A ground-state bootstrap for the compass ladder in a field

Each cell n ∈ ℤ has two spins ½, with Pauli matrices (Xₙ, Yₙ, Zₙ) and (X′ₙ, Y′ₙ, Z′ₙ), and

H = Σₙ [−XₙXₙ₊₁ − X′ₙX′ₙ₊₁ − 0.5 (ZₙZ′ₙ + Zₙ + Z′ₙ)].

Without a trial state, bound ⟨Z′ₙ⟩ and the energy per cell, e, in every translation-invariant ground state.

Bounds are rounded outwards (lower ones down, upper ones up). Widths and percentages come from the printed bounds.

A ground state is stationary and no local operator A can lower its energy, so ⟨[H, A]⟩ = 0 and ⟨A†[H, A]⟩ ≥ 0. For example,

[H, Xₙ] = 2i(−0.5Yₙ − 0.5YₙZ′ₙ),
[H, Zₙ] = 2i(Xₙ₋₁Yₙ + YₙXₙ₊₁),
[H, X′ₙ] = 2i(−0.5Y′ₙ − 0.5ZₙY′ₙ),
[H, Z′ₙ] = 2i(X′ₙ₋₁Y′ₙ + Y′ₙX′ₙ₊₁).

A semidefinite program over locally translation-invariant density matrices on five spins (ordered 1, 1′, 2, …) gives only ⟨Z′ₙ⟩ ≥ −1. Each line adds one equation, or the real part of one inequality, rescaled and with its strings translated to the origin. It was picked for its gain and brevity, from up to 12 violated ones tried at that step. Its value at the previous optimum and the program's new bound follow.
- A = 2X′₁ + iY′₁: ⟨4Z₁ − 5Z′₁ − 5Z₁Z′₁ − 4X′₁X′₂⟩ ≤ −4 (was 5.00), and still ⟨Z′ₙ⟩ ≥ −1.
- A = 3X₁X′₁ + iY₁X′₁: ⟨5Z₁ + 5Z′₁ − 3Z₁Z′₁ + 2X₁X₂⟩ ≥ 3 (was −13.00), and now ⟨Z′ₙ⟩ ≥ 0.063.
- A = 3X′₁ + iY′₁: ⟨3Z₁ − 5Z′₁ − 5Z₁Z′₁ − 2X′₁X′₂⟩ ≤ −3 (was −2.39), and now ⟨Z′ₙ⟩ ≥ 0.112.
- A = Y₁Z′₁X₂: ⟨2Z₁Z′₁ − X₁X₂ − X₁Z′₁X₂ + Y₁Z′₁Y₂ − 2Y₁Y′₁X₂X′₂ + Y₁Z′₁Y₂Z′₂ − 2X′₁Y₂Y′₂X₃ + 2X₁Z₂Z′₂X₃⟩ = 0 (was 1.41), and now ⟨Z′ₙ⟩ ≥ 0.135.

Starting afresh from e ≤ 2.172:
- A = Y₁X′₁ + 3iY₁Y′₁: ⟨5Z₁ + 5Z′₁ − 3Z₁Z′₁ + 20X₁X₂ + 18X′₁X′₂ − 6X₁Z′₁X₂ − 6X₁X₂Z′₂⟩ ≥ 3 (was −42.71), and now e ≤ 0.694.
- A = 2X′₁X₂ + iX′₁Y₂ + 2Y′₁Y₂: ⟨5Z₁ − 3Z′₁ + 18Z₁Z′₁ + 20X₁X₂ − 8Z₁Z₂ + 16X′₁X′₂ − 8Z′₁Z′₂ + 8X₁Z′₁X₂ − 4Z₁Z′₁Z₂ + 4Z′₁Z₂Z′₂ + 8Z′₁X₂X₃⟩ ≥ 0 (was −44.52), and now e ≤ 0.518.
- A = 2X′₁X₂ + iY′₁X₂: ⟨Z₁ + 5Z′₁ + 10Z₁Z′₁ − 4Z′₁Z₂ + 4X′₁X′₂ − 4Z′₁Z₂Z′₂⟩ ≥ 4 (was −11.74), and now e ≤ 0.110.
The short conditions tried left ⟨Z′ₙ⟩ ≤ 1 almost or wholly unchanged.

The state may be averaged over complex conjugation and over the Pauli strings that commute with H, which settles many equations. With the remaining ones that fit the window (for single strings A within it), and the inequalities of all A on k adjacent spins, the bounds are as follows. Widths are those of e, relative to the estimate |e| ≈ 2.19983 from the trial state below.

spins | k | equations | ⟨Z′ₙ⟩ | e | width / |e| | time
4 | 1 | 0 | −1 to 1 | −2.404 to 0.501 | 132% | 0.1 s
5 | 2 | 5 | 0.287 to 1 | −2.320 to −1.502 | 37% | 0.3 s
6 | 3 | 36 | 0.326 to 0.904 | −2.268 to −1.708 | 25% | 4 s

A matrix-product state of bond dimension 32 has ⟨Z′ₙ⟩ = 0.3531 and proves e ≤ −2.19983. On six spins:

conditions | ⟨Z′ₙ⟩
equations only | −0.871 to 0.904
equations, k = 1 | −0.450 to 0.904
equations, k = 2 | 0.310 to 0.904
equations, k = 3 | 0.326 to 0.904
e ≤ −2.19983 only | 0.170 to 0.785
equations, k = 3, e ≤ −2.19983 | 0.326 to 0.615

On six spins positivity alone gives e ≥ −2.268, and commutators add nothing to these digits. Without a trial state, the best bounds are 0.326 ≤ ⟨Z′ₙ⟩ ≤ 0.904 and −2.268 ≤ e ≤ −1.708. They come from the first table's row for six spins. The programs' certificates are not printed.